Orientation of ¹²C⁸⁰Se in 80 kV/cm and 1000 GW/cm²

Treat ¹²C⁸⁰Se as a rigid linear rotor with B = 16.88 GHz. A static field of 80 kV/cm acts on its dipole of 2.13 D, and a nonresonant laser of 1000 GW/cm², polarized along that field, acts on its polarizability anisotropy of 2.8 Å³ (B3LYP/def2-TZVPPD). The coupling is 0.5034 GHz per D·kV/cm and 0.3163 GHz per Å³·GW/cm². In units of B, rounded, with constants dropped and nuclear spin ignored,

H = J² − 5.08 cos θ − 52.5 cos²θ,

where θ is the angle between axis and field. The angular momentum J has projection M = 1 on the field. Bound the lowest energy E in this sector, and its ⟨cos θ⟩. All claims are about this model, not about experiment.

Bounds, including derived ones and the tabulated min U and max U, are rounded outwards (lower ones down, upper ones up). Slacks come from the printed numbers.

Put c = cos θ and write the state's θ dependence as (1 − c²)^(1/2)f(c). Then H takes f to −(1 − c²)f″ + 4cf′ + (2 − 5.08c − 52.5c²)f. Dropping the derivatives gives E ≥ −55.58, from c = 1. The field-free state f = 1 has ⟨c⟩ = 0 and ⟨c²⟩ = 0.2, so E ≤ −8.50.

For f = exp(∫W dc) the local energy is

U = 2 − 5.08c − 52.5c² + 4cW − (1 − c²)(W′ + W²),

and Barta's inequalities put E between its least and greatest values on [−1, 1]. The least is concave in W, so finding a good polynomial W is a convex problem.

W = 1.3 gives U = 0.31 + 0.12c − 50.81c², with minima −50.6 at c = −1 and −50.4 at c = 1.

W = 1.6 + 5.2c gives U = −5.76 − 15.32c − 50.98c² + 16.64c³ + 27.04c⁴, with minima −31.02 at c = −1 and −31.28 at c = 0.85.

W = 3.745 + 5.1c − 2.48c² gives U ≈ −17.125 − 23.339c − 20.4098c² + 48.615c³ + 1.2844c⁴ − 25.296c⁵ + 6.1504c⁶, with minima −30.117 at c = −0.99, −30.120 at c = 0.79 and −30.120 at c = 1.

In the table, Ritz's upper bound uses a polynomial f of one degree more than W. Degree 25 gives E ≤ −29.98872190, which is 21.5 below the field-free state's energy. Slack is the distance from min U up to that bound, relative to 21.5. The moments are those of the dual optimum, an uncertified distribution on the lowest points of U.

degree of W | min U | slack | max U | Ritz | ⟨c⟩ | ⟨c²⟩ | time
0 | −51 | 98% | 1 | −17 | 0.000 | 1.000 | 30 ms
1 | −31.3 | 6.1% | −4 | −23.4 | 0.787 | 0.737 | 40 ms
2 | −30.12 | 0.61% | −13 | −27.1 | 0.840 | 0.730 | 60 ms
3 | −30.000 | 0.052% | −20.3 | −28.9 | 0.846 | 0.730 | 100 ms
5 | −29.98903 | 0.0014% | −12 | −29.927 | 0.847 | 0.730 | 200 ms
7 | −29.98885 | 0.00060% | −15 | −29.9872 | 0.848 | 0.730 | 300 ms
10 | −29.9887259 | 1.9×10⁻⁵% | −28.2 | −29.9887206 | 0.848 | 0.730 | 600 ms

The state of degree 25 has ⟨c⟩ = 0.848 and ⟨c²⟩ = 0.730. Altogether −29.9887259 ≤ E ≤ −29.98872190, or about −506.2 GHz for ¹²C⁸⁰Se. Barta's lower bound is closer than Ritz's upper one at degree 1, 2, 3, 5 and 7. The constant W = 5.08/4 would make U flat, and the bound exact, if the cos²θ coupling were W² ≈ 1.61 in place of 52.5.

E is concave in the coupling x = 5.08 of cos θ, with slope −⟨cos θ⟩. Lower bounds on either side (each from its own W), with the Ritz bound at x (rounded up), therefore enclose the slope. W of degree 0 gives E ≥ −52 at x = −24.92 and E ≥ −56 at 35.08, so (−52 + 29)/30 ≤ ⟨cos θ⟩ ≤ (−29 + 56)/30, or −0.8 ≤ ⟨cos θ⟩ ≤ 0.9. W of degree 1 gives E ≥ −29 at x = 2.08 and E ≥ −33.7 at 8.08, so (−29 + 29.9)/3 ≤ ⟨cos θ⟩ ≤ (−29.9 + 33.7)/3, or 0.30 ≤ ⟨cos θ⟩ ≤ 1.27 (one side is trivial). W of degree 10 gives E ≥ −29.903973 at x = 4.98 and E ≥ −30.07349 at 5.18, so (−29.903973 + 29.988721)/0.1 ≤ ⟨cos θ⟩ ≤ (−29.988721 + 30.07349)/0.1, or 0.84748 ≤ ⟨cos θ⟩ ≤ 0.84769. The mean dipole of ¹²C⁸⁰Se along the field is between 1.80513 and 1.80558 D.

Gaps and ratios use the printed bounds unless stated. Intermediate decimals and uncertified values are each rounded from full precision. The final lower bound is the table's at degree 10.